The least nuclear charge that holds twelve bosons, three of charge −1, six of charge −3 and three of charge −4

In the continuum, bosons of unit mass, three of charge −1, six of charge −3 and three of charge −4, surround a fixed charge Z: H = Σ (pᵢ²/2 − Zqᵢ/rᵢ) + Σ qᵢqⱼ/rᵢⱼ, with qᵢ their charges' magnitudes. Bound Z*, the infimum of the Z at which the bottom E of its spectrum is an eigenvalue.

Bounds are rounded outwards (lower ones down, upper ones up). Gaps come from the printed bounds.

1. Lieb's argument. Let ψ be a normalizable ground state, and take the inner product of (H − E)ψ = 0 with rᵢψ, the weight being cut off far away if need be. The Hamiltonian without particle i is at least E, and the kinetic term is positive, as rp² + p²r > 0 by Hardy's inequality. So Σⱼ qᵢqⱼ⟨rᵢ/rᵢⱼ⟩ < Zqᵢ. Summed over any group, with rᵢ + rⱼ ≥ rᵢⱼ, this gives (Σq)² − Σq² < 2ZΣq. Taking in more and more of the particles:
Charge −4: Z > (12² − 3·16)/24 = 4
Charges −3 and −4: Z > (30² − (6·9 + 3·16))/60 = 13.3
All particles: Z > (33² − (3 + 6·9 + 3·16))/66 = 164/11 ≥ 14.90

2. Adding the last particle. Multiply a lowest state of the others by e^(−ζr), whose normalized density has a potential nowhere above ζ. Symmetry needn't be imposed, as the lowest energy is always bosonic. The energy changes by at most ζ²/2 − (Z − 32)ζ for a charge −1, ζ²/2 − 3(Z − 30)ζ for a charge −3 and ζ²/2 − 4(Z − 29)ζ for a charge −4. For Z > 32 each can be negative, so E lies below every threshold, and is an eigenvalue by the HVZ theorem.

Result: 14.90 ≤ Z* ≤ 32. Relative to the charge that makes it neutral, 33, the gaps are 84.8% (charge −4), 56.7% (charges −3 and −4) and 51.8% (all particles).

At Z = 34, the best ζ in step 2 shows that removal costs I ≥ 2²/2 for a charge −1, 12²/2 for a charge −3 and 20²/2 for a charge −4. The Hamiltonian without particle i is then at least E + Iᵢ, and step 1 sharpens to Σ Iᵢ⟨rᵢ⟩ < ZΣq − Σ qᵢqⱼ, over pairs. That gives 6⟨r⟩₁ + 432⟨r⟩₃ + 600⟨r⟩₄ < 34·33 − 492 = 630, where the subscript is q. So the mean radii are below 105, 1.46 and 1.05.

Second case. Bosons of unit mass, four of charge −1, one of charge −3 and six of charge −4, surround a fixed charge Z: H = Σ (pᵢ²/2 − Zqᵢ/rᵢ) + Σ qᵢqⱼ/rᵢⱼ, with qᵢ their charges' magnitudes.

1. Lieb's argument.
Charge −4: Z > (24² − 6·16)/48 = 10
Charges −3 and −4: Z > (27² − (9 + 6·16))/54 = 104/9 ≥ 11.55
All particles: Z > (31² − (4 + 9 + 6·16))/62 = 426/31 ≥ 13.74

2. Adding the last particle. The energy changes by at most ζ²/2 − (Z − 30)ζ for a charge −1, ζ²/2 − 3(Z − 28)ζ for a charge −3 and ζ²/2 − 4(Z − 27)ζ for a charge −4. For Z > 30 each can be negative, so E lies below every threshold, and is an eigenvalue by the HVZ theorem.

Result: 13.74 ≤ Z* ≤ 30. Relative to the charge that makes it neutral, 31, the gaps are 64.5% (charge −4), 59.5% (charges −3 and −4) and 52.5% (all particles).

At Z = 32, the best ζ in step 2 shows that removal costs I ≥ 2²/2 for a charge −1, 12²/2 for a charge −3 and 20²/2 for a charge −4. That gives 8⟨r⟩₁ + 72⟨r⟩₃ + 1200⟨r⟩₄ < 32·31 − 426 = 566, where the subscript is q. So the mean radii are below 70.8, 7.87 and 0.472.

Third case. Bosons of unit mass, six of charge −1, six of charge −3 and six of charge −4, surround a fixed charge Z: H = Σ (pᵢ²/2 − Zqᵢ/rᵢ) + Σ qᵢqⱼ/rᵢⱼ, with qᵢ their charges' magnitudes.

1. Lieb's argument.
Charge −4: Z > (24² − 6·16)/48 = 10
Charges −3 and −4: Z > (42² − (6·9 + 6·16))/84 = 269/14 ≥ 19.21
All particles: Z > (48² − (6 + 6·9 + 6·16))/96 = 179/8 ≥ 22.37

2. Adding the last particle. The energy changes by at most ζ²/2 − (Z − 47)ζ for a charge −1, ζ²/2 − 3(Z − 45)ζ for a charge −3 and ζ²/2 − 4(Z − 44)ζ for a charge −4. For Z > 47 each can be negative, so E lies below every threshold, and is an eigenvalue by the HVZ theorem.

Result: 22.37 ≤ Z* ≤ 47. Relative to the charge that makes it neutral, 48, the gaps are 77.1% (charge −4), 57.9% (charges −3 and −4) and 51.3% (all particles).

At Z = 49, the best ζ in step 2 shows that removal costs I ≥ 2²/2 for a charge −1, 12²/2 for a charge −3 and 20²/2 for a charge −4. That gives 12⟨r⟩₁ + 432⟨r⟩₃ + 1200⟨r⟩₄ < 49·48 − 1074 = 1278, where the subscript is q. So the mean radii are below 107, 2.96 and 1.07.